Bottom of the lowest band, from local energies, in a rectangular lattice with plane group p2mg

A particle in the infinite continuum has H = −∇² + V, where

V = −0.6 C₁ − 0.6 C₂
C₁ = cos y
C₂ = sin x sin y

The coordinates are the phases bᵢ·r of the cell's reciprocal basis, so ∇² = ∂x² + 0.75∂y², with energies in units of ħ²b₁²/2m. Reciprocal vectors G = (h, j) have integer entries, and |G|² = h² + 0.75j². Bound the least energy E₀, which is measured from V's mean.

Bounds are rounded outwards (lower ones down, upper ones up). Percentages come from the printed numbers.

Term by term V ≥ −(0.6×1 + 0.6×1) = −1.2, and subdividing the cell proves V ≥ v = −0.849. To improve on E₀ ≥ −0.849, write H = (∇ + ∇S)†·(∇ + ∇S) + ε, with S real and periodic. Here ε = V + ∇²S − |∇S|² is the local energy of exp(−S). The first term is nonnegative and annihilates exp(−S), so min ε ≤ E₀ ≤ max ε (Barta).

Build S from C₁ and C₂. Each symmetrized wave C below has −∇²C = tC, so its coefficient in ∇Cᵢ·∇Cⱼ is that in CᵢCⱼ times (tᵢ + tⱼ − t)/2.

wave | t | size at most
C₁ | 0.75 | 1
C₂ | 1.75 | 1
C₃ = cos 2y | 3 | 1
C₄ = cos 2x | 4 | 1
C₅ = sin x sin 2y | 4 | 1
C₆ = cos 2x cos 2y | 7 | 1

C₁² = 1/2 + (1/2) C₃, so |∇C₁|² = 3/8 − (3/8) C₃
C₁C₂ = (1/2) C₅, so ∇C₁·∇C₂ = −(3/8) C₅
C₂² = 1/4 − (1/4) C₃ − (1/4) C₄ + (1/4) C₆, so |∇C₂|² = 7/16 − (1/16) C₃ + (1/16) C₄ − (7/16) C₆

For S = s₁C₁ + s₂C₂, ε has mean −0.375 s₁² − 0.4375 s₂², and its terms include C₁ times −0.6 − 0.75 s₁ and C₂ times −0.6 − 1.75 s₂.

The coefficients −0.8 and −12/35 would make ∇²S cancel V. Tuned for a term-by-term estimate, S = −0.33 C₁ − 0.34 C₂ gives
ε = −0.0914125 − 0.3525 C₁ − 0.005 C₂ + 0.0480625 C₃ − 0.007225 C₄ + 0.08415 C₅ + 0.050575 C₆.
The waves add up to at most 0.5476 in size, so E₀ ≥ −0.640.

Tuned for the true minimum, S = −0.46 C₁ − 0.26 C₂ gives
ε = −0.108925 − 0.255 C₁ − 0.145 C₂ + 0.083575 C₃ − 0.004225 C₄ + 0.0897 C₅ + 0.029575 C₆.
At (π/2, 0), ε ≈ −0.306, and subdivision proves −0.316 ≤ ε ≤ 0.30 everywhere.

Since min ε is concave in S, it can be maximized numerically, and then proved by subdivision. The listed waves join S in order of their terms' sizes in the last ε above. The shortfall is measured from the upper end of −0.2358603 ≤ E₀ ≤ −0.2358602, which Ritz's method and a Schur complement give in 501 fully symmetric functions (the ground state is positive, so it has that symmetry).

waves in S | rounded coefficients of C₁, C₂ | E₀ ≥ | relative shortfall | time
C₁ and C₂ | −0.47, −0.27 | −0.314 | 33% | 15 ms
+ C₃, C₅ | −0.59, −0.29 | −0.284 | 20% | 65 ms
+ C₄, C₆ | −0.60, −0.31 | −0.257 | 9.0% | 49 ms
+ 6 more from the previous row's ε | −0.67, −0.33 | −0.2418 | 2.5% | 0.2 s
+ 12 more from the previous row's ε | −0.69, −0.33 | −0.23622 | 0.15% | 0.5 s
+ 24 more from the previous row's ε | −0.69, −0.33 | −0.235872 | 0.0050% | 1.8 s

The dual of the first row minimizes the energy over densities subject only to the uncertainty relation ⟨−∇²⟩ ≥ (9/64) ⟨C₁⟩²/⟨3/8 − (3/8) C₃⟩ and those for other mixtures of C₁ and C₂. These means are uncertified:

mean of | relaxed density | ground state
C₁ | 0.56 | 0.53
C₂ | 0.20 | 0.13
−∇² | 0.15 | 0.16

Second-order perturbation theory gives −0.6²×(1/2)/0.75 − 0.6²×(1/4)/1.75 ≈ −0.2914, which is provably too low, by about 24% of |E₀|.